Gap of a frustration-free condensate with 4 modes

N bosons with annihilators a, b, c, d have the Hamiltonian H/N, where H = B₁†B₁ + B₂†B₂ + 2B₃†B₃ + 2B₄†B₄ + B₅†B₅ + 2B₆†B₆ + B₇†B₇ and
B₁ = a² − d²
B₂ = ab − b²
B₃ = ab − bd
B₄ = ad − cd
B₅ = bc − c²
B₆ = bc − d²
B₇ = bd − cd
Bound the least nonzero level Δ as N → ∞.

All bounds are rounded outwards (lower ones down, upper ones up). The percentage width comes from the printed bounds.

H is a sum of positive terms hᵢⱼ, one for each pair of particles. On monomials in the creation operators it acts by differentiation, and is an integer matrix. Two particles: H = [[2,0,0,−2], [0,3,−2,−4], [0,−1,2,0], [−2,−2,0,6]] on a²,bc,c²,d²; H = [[3,0,−2,−2,0], [0,2,0,0,−2], [−1,0,2,0,0], [−2,0,0,3,−1], [0,−2,0,−1,3]] on ab,ad,b²,bd,cd; and H = 0 on any other pair. So a pair term has norm at most 8.259.

Upper bounds. A condensate φ on which every B vanishes has zero energy. Move one boson to an eigenvector of the weighted sum of ∇B∇Bᵀ/|φ|². That state is an eigenstate of H/N up to an error of order 1/√N, so each nonzero eigenvalue x is at least Δ. For example, by amplitudes a:b:c:d,
1:1:1:1 has [[9,−1,−2,−6], [−1,5,0,−4], [−2,0,6,−4], [−6,−4,−4,14]]/4, x(4x³ − 34x² + 84x − 61) = 0, so Δ ≤ 1.3309.

Lower bounds. H² sums products of pair terms that coincide (≥ 0), share one particle (T) or are disjoint (R ≥ 0). If T + tR ≥ κH for n particles and some fixed t, averaging over the n-subsets of N particles gives T + tR(n − 3)/(N − 3) ≥ κH(N − 2)/(n − 2). For large N the left side is at most H², so Δ ≥ κ/(n − 2).

Lower bounds on Δ as n grows. Knabe's version uses only the n-particle gap ε and the pair term's norm, and the other columns are κ/(n − 2):
n | largest matrix | gap ε of H ≥ | Knabe (ε − 8.259)/(n − 2) | t = 0 | t = 1 | t = 100 | seconds
3 | 20 | 0.8639 | none | fails (≈ −2.9) | fails (≈ −2.9) | fails (≈ −2.9) | 0.02
4 | 35 | 2.236 | none | fails (≈ −1.1) | fails (≈ −0.41) | 1.17 | 0.02
5 | 56 | 3.985 | none | fails (≈ −0.36) | 0.297 | 1.296 | 0.03
7 | 120 | 6.813 | none | 0.133 | 0.717 | 1.315 | 0.07
10 | 286 | 10.86 | 0.325 | 0.420 | 0.933 | 1.3226 | 0.3

So 1.3226 ≤ Δ ≤ 1.3309, a width of 0.62% of the upper bound. A worst state (uncertified) at n = 10, t = 100 has mean composition 23:29:26:22%, against 25:25:25:25% for the best condensate above.